A one-dimensional mixture of three Bose gases with contact repulsion

Spinless particles fill an infinite line, with ħ = 1, total density 1 and pair potentials λc δ(x − x′). We bound the ground-state energy per particle, E, at λ = 0.02, 0.2, 0.5 and 2.

Species | Density | Mass | c with A | c with B | c with C
A (boson) | 0.4 | 1 | 3 | 2 | 4
B (boson) | 0.2 | 5 | 2 | 4 | 3
C (boson) | 0.4 | 4 | 4 | 3 | 5

Bounds on E and e(γ) are rounded outwards (lower ones down, upper ones up). Gaps come from the printed numbers.

A Lieb–Liniger gas of density n, inverse mass μ and coupling g has the energy density μn³e(γ)/2, with γ = g/(μn). Here e rises from γ at weak coupling to π²/3, and is enclosed from its integral equation, at the unrounded γ. The lowest state of any symmetry is bosonic, so this is a lower bound for any set of species that share μ and g. Split H into such pieces, where the μ's of those that hold a species add to at most its 1/mass, and the g's of those that hold a pair to at most its λc. The pieces' energies add to a lower bound.

λ | Piece | n | μ | g | γ | e(γ) ≥ | Energy
0.02 | ABC | 1 | 0.13 | 0.04 | 0.308 | 0.2413 | 0.01568
0.02 | AC | 0.8 | 0.057 | 0.02 | 0.439 | 0.3276 | 0.00478
0.02 | BC | 0.6 | 0.035 | 0.02 | 0.952 | 0.6156 | 0.00233
0.02 | B | 0.2 | 0.035 | 0.02 | 2.86 | 1.313 | 0.00018
0.02 | C | 0.4 | 0.028 | 0.02 | 1.79 | 0.9733 | 0.00087
So E ≥ 0.0238. Unused coupling: AC 0.02.
0.2 | ABC | 1 | 0.17 | 0.4 | 2.35 | 1.166 | 0.0991
0.2 | AC | 0.8 | 0.054 | 0.173 | 4.00 | 1.585 | 0.0219
0.2 | BC | 0.6 | 0.024 | 0.2 | 13.9 | 2.526 | 0.0065
0.2 | A | 0.4 | 0.776 | 0.027 | 0.0870 | 0.07658 | 0.0019
0.2 | B | 0.2 | 0.006 | 0.2 | 167 | 3.212 | 0.0001
0.2 | C | 0.4 | 0.002 | 0.227 | 284 | 3.243 | 0.0002
So E ≥ 0.129. Unused coupling: AC 0.227.
0.5 | ABC | 1 | 0.2 | 1 | 5.00 | 1.768 | 0.1768
0.5 | AC | 0.8 | 0.05 | 0.24 | 6.00 | 1.918 | 0.0246
0.5 | A | 0.4 | 0.75 | 0.26 | 0.867 | 0.5720 | 0.0137
So E ≥ 0.215. Unused coupling: AC 0.76, BB 1, BC 0.5, CC 1.26.
2 | ABC | 1 | 0.2 | 3.9 | 19.5 | 2.711 | 0.2711
2 | AC | 0.8 | 0.05 | 0.59 | 14.8 | 2.562 | 0.0328
2 | A | 0.4 | 0.75 | 1.51 | 5.03 | 1.774 | 0.0426
So E ≥ 0.346. Unused coupling: AB 0.1, AC 3.51, BB 4.1, BC 2.1, CC 5.51.

From above, a group of species shares one Lieb–Liniger wavefunction, with μ averaged over its particles and g over its pairs. Groups that overlap are independent, and add the mean field λc n n′ for each two of their species. Separate domains divide the line; n is then the density inside one, and its energy is weighted by its share.

λ | Group | Domain (share) | n | μ | g | γ | e(γ) ≤ | Energy
0.02 | A | 1 (0.53) | 40/53 | 1 | 0.06 | 0.0795 | 0.07040 | 0.00802
0.02 | B | 1 (0.53) | 20/53 | 0.2 | 0.08 | 1.06 | 0.6683 | 0.00190
0.02 | C | 2 (0.47) | 40/47 | 0.25 | 0.1 | 0.470 | 0.3475 | 0.01258
Mean field adds 0.00604, so E ≤ 0.0286.
0.2 | A | 1 (0.4) | 1 | 1 | 0.6 | 0.600 | 0.4259 | 0.0852
0.2 | BC | 2 (0.6) | 1 | 7/30 | 0.8 | 3.43 | 1.459 | 0.1021
So E ≤ 0.188.
0.5 | A | 1 (0.43) | 40/43 | 1 | 1.5 | 1.61 | 0.9074 | 0.1570
0.5 | BC | 2 (0.57) | 20/19 | 7/30 | 2 | 8.14 | 2.160 | 0.1675
So E ≤ 0.325.
2 | A | 1 (0.48) | 5/6 | 1 | 6 | 7.20 | 2.065 | 0.2868
2 | BC | 2 (0.52) | 15/13 | 7/30 | 8 | 29.7 | 2.890 | 0.2693
So E ≤ 0.557.

Method | λ = 0.02 | λ = 0.2 | λ = 0.5 | λ = 2
E ≥, pieces of one species (0.03 s per λ) | 0.0100 | 0.048 | 0.074 | 0.110
E ≥, pieces of up to two species (0.05 s) | 0.0196 | 0.096 | 0.150 | 0.253
E ≥, pieces of up to three species (0.06 s) | 0.0238 | 0.129 | 0.215 | 0.346
E ≤, all independent | 0.0309 | 0.257 | 0.595 | 2.191
E ≤, one group | 0.0302 | 0.211 | 0.383 | 0.672
E ≤, all apart | 0.0318 | 0.196 | 0.333 | 0.561
E ≤, best grouping | 0.0286 | 0.188 | 0.325 | 0.557
best gap/upper bound | 17% | 31% | 34% | 38%